Choosing moments to bound the energy of a C₁₄H₁₂ hydrocarbon with two hexagons in the Hubbard model

The molecule is C₁₄H₁₂, with the SMILES C=CC=C1C=CC2=CC(=C)C=CC2=C1. Its 14 carbons, numbered in that order, have one π orbital each, and the 15 bonds are 1–2–…–10, 11–12–13–14, 4–14, 7–13 and 9–11. The Hamiltonian is H = −t Σ hᵢⱼ + U Σ nᵢ↑nᵢ↓, where hᵢⱼ = Σσ (c†ᵢσ cⱼσ + h.c.) hops along a bond. Here t = 1 and U = 2, so energies are in units of t.

E₀ is the lowest energy of this finite lattice model with 14 π electrons. Which of 11 families of constraints raise a lower bound on it most?

Bounds are rounded outwards (lower ones down, upper ones up). Unless stated otherwise, gaps and percentages come from the printed numbers.

The Hückel levels are ±2.368, ±1.925, ±1.507, ±1.328, ±1.077, ±0.687 and ±0.148, so 14 free electrons close a shell below a gap of 0.296, at a total of −18.08. With the interaction, the best determinant found, which breaks spin symmetry with |n↑ − n↓| up to 0.73, gives E₀ ≤ −11.374, and a matrix-product state of bond dimension 200 gives E₀ ≤ −12.210. Their difference, 0.836, serves as the correlation energy.

A ground state makes the matrix ⟨A†B⟩ positive semidefinite for A, B in any list of operators, and has ⟨A†(Σnᵢ − 14)⟩ = 0, so the least ⟨H⟩ under these conditions is a lower bound. The first list has 1, cᵢσ, nᵢ, nᵢ↑nᵢ↓, cᵢ↑cᵢ↓, the spins Sᵢ and their adjoints. Averaging over spin rotations and particle–hole conjugation leaves 427 unknown moments, and the bound is −18.080, which up to rounding is no better than dropping the interaction. No state has the optimal moments found. They make atom 2 empty, single and double with probabilities p₀ = 0.000, p₁ = 1.000 and p₂ = 0.000, for which Cauchy–Schwarz limits √(⟨h₁₂⟩² + ⟨h₂₃⟩²) to √(8p₁)(√p₀ + √p₂) = 0.00, yet they have √(1.634² + 1.107²) = 1.97.

At atom 4 the equations of motion are
  [c₄↑, H] = −c₃↑ − c₅↑ − c₁₄↑ + 2n₄↓c₄↑,
  [n₄↓c₄↑, H] = 2n₄↓c₄↑ − (n₄↓c₃↑ − S⁻₄c₃↓ + c†₃↓c₄↑c₄↓) − (n₄↓c₅↑ − S⁻₄c₅↓ + c†₅↓c₄↑c₄↓) − (n₄↓c₁₄↑ − S⁻₄c₁₄↓ + c†₁₄↓c₄↑c₄↓).
They suggest some of these 11 candidates, each taken together with adjoints, spin-rotated images and i ↔ j:
- Hubbard operators: nᵢ↓cᵢ↑ on the 14 atoms
- singlet pairs: cᵢ↑cⱼ↓ − cᵢ↓cⱼ↑ on the 15 bonds
- triplet pairs: cᵢ↑cⱼ↑ on the 15 bonds
- spin-dressed electrons: Sᶻᵢcⱼ↑ + S⁻ᵢcⱼ↓ on the 15 bonds
- charge-dressed electrons: nᵢcⱼ↑ on the 15 bonds
- electron triples: cᵢ↑cᵢ↓cⱼ↑ on the 15 bonds
- spin twists: Sᵢ×Sⱼ on the 15 bonds
- distant spin dressings: Sᶻᵢcₖ↑ + S⁻ᵢcₖ↓ on the 20 pairs i, k two bonds apart
- distant hops: c†ᵢσ cₖσ′ on the 20 pairs i, k two bonds apart
- two-site density matrices: ρ ⪰ 0 on the 15 bonds
- three-site density matrices: ρ ⪰ 0 on the 20 connected triples

Each round tries every candidate left. The table gives the share of the remaining gap that it closes, and the best is kept. A row ends when its family is kept, and too large means over 3500 moments. Nothing tried in round 6 reaches 2%, so we stop there. Figures for sets whose bounds aren't printed use unrounded values.

candidate | round 1 | round 2 | round 3 | round 4 | round 5 | round 6
Hubbard operators | 87%
singlet pairs | 41% | 0% | 0% | 0% | 2%
triplet pairs | 0% | 0% | 0% | 0% | 0% | 0%
spin-dressed electrons | 0% | 52%
charge-dressed electrons | 55% | 17% | 8% | too large | too large | too large
electron triples | 0% | 0% | 0% | 0% | <0.1% | <0.1%
spin twists | 0% | 0% | 3% | 1% | 1% | 1%
distant spin dressings | 0% | 37% | 44%
distant hops | 0% | 0% | 6% | 0.1% | too large | too large
two-site density matrices | 31% | 0% | 0% | 0% | 0% | 0%
three-site density matrices | 64% | 16% | 17% | 4%

round | added | moments | largest block | seconds for the kept set | E₀ ≥ | gap/correlation energy
1 | Hubbard operators | 560 | 28 | 0.08 | −12.949 | 88%
2 | spin-dressed electrons | 1110 | 58 | 0.5 | −12.564 | 42%
3 | distant spin dressings | 2466 | 98 | 3.4 | −12.409 | 24%
4 | three-site density matrices | 3006 | 98 | 11 | −12.402 | 23%
5 | singlet pairs | 3091 | 98 | 10 | −12.398 | 22%

The spin-dressed electrons work together with the Hubbard operators: they raise the bound by under 0.001 in round 1, but by 0.385 in round 2. Once the Hubbard operators are in, the gain from three-site density matrices falls from 3.759 to 0.115. Leaving one family out of the final set multiplies its gap by 2.3 (Hubbard operators), 1.99 (spin-dressed electrons), 1.51 (distant spin dressings), 1.06 (three-site density matrices) and 1.02 (singlet pairs).

Here are some uncertified moments of the optima found, beside the trial state's. Spin correlations are left out where the energy needn't fix them yet.

moment | round 1 | round 2 | round 5 | trial state
⟨n₁↑n₁↓⟩ | 0.098 | 0.117 | 0.125 | 0.131
⟨n₂↑n₂↓⟩ | 0.160 | 0.165 | 0.169 | 0.172
⟨n₃↑n₃↓⟩ | 0.117 | 0.141 | 0.151 | 0.159
⟨n₄↑n₄↓⟩ | 0.167 | 0.181 | 0.186 | 0.194
⟨n₅↑n₅↓⟩ | 0.144 | 0.161 | 0.165 | 0.175
⟨h₁₂⟩ | 1.438 | 1.444 | 1.442 | 1.475
⟨h₂₃⟩ | 1.132 | 1.095 | 1.089 | 1.058
⟨h₃₄⟩ | 1.022 | 1.068 | 1.081 | 1.081
⟨h₄₅⟩ | 1.003 | 0.979 | 0.962 | 0.957
⟨h₄,₁₄⟩ | 1.090 | 1.079 | 1.071 | 1.079
⟨S₁·S₂⟩ | – | −0.382 | −0.364 | −0.372
⟨S₂·S₃⟩ | – | −0.238 | −0.210 | −0.188
⟨S₃·S₄⟩ | – | −0.219 | −0.196 | −0.189
⟨S₄·S₅⟩ | – | −0.174 | −0.148 | −0.135

The mean occupations per one-electron orbital, each rounded on its own, are:

level | round 1 | round 2 | round 5 | trial state
−2.368 | 1.978 | 1.968 | 1.963 | 1.965
−1.925 | 1.968 | 1.958 | 1.956 | 1.955
−1.507 | 1.949 | 1.944 | 1.944 | 1.944
−1.328 | 1.936 | 1.942 | 1.940 | 1.942
−1.077 | 1.907 | 1.920 | 1.924 | 1.927
−0.687 | 1.809 | 1.873 | 1.879 | 1.899
−0.148 | 1.284 | 1.501 | 1.531 | 1.569
0.148 | 0.716 | 0.499 | 0.469 | 0.431
0.687 | 0.191 | 0.127 | 0.121 | 0.101
1.077 | 0.093 | 0.080 | 0.076 | 0.073
1.328 | 0.064 | 0.058 | 0.060 | 0.058
1.507 | 0.051 | 0.056 | 0.056 | 0.056
1.925 | 0.032 | 0.042 | 0.044 | 0.045
2.368 | 0.022 | 0.032 | 0.037 | 0.035

With the multipliers checked in interval arithmetic, the families kept give −12.398 ≤ E₀ ≤ −12.210. For other values of U, here is the bracket with the first list and Hubbard operators, and the share of it that one more family closes.

U | 1 | 4 | 8 | 16
E₀ ≤ | −14.857 | −8.390 | −4.771 | −2.482
E₀ ≥ | −15.157 | −9.809 | −6.344 | −3.561
singlet pairs | 0% | 0% | 0% | 0%
triplet pairs | 0% | 0% | 0% | 0%
spin-dressed electrons | 46% | 52% | 53% | 56%
charge-dressed electrons | 15% | 19% | 20% | 16%
electron triples | 0% | 0% | 0% | 0%
spin twists | 0% | 0% | 0% | 0%
distant spin dressings | 44% | 27% | 19% | 10%
distant hops | 0% | 0% | 0% | 0%
two-site density matrices | 0% | 0% | 0% | 0%
three-site density matrices | 10% | 22% | 32% | 42%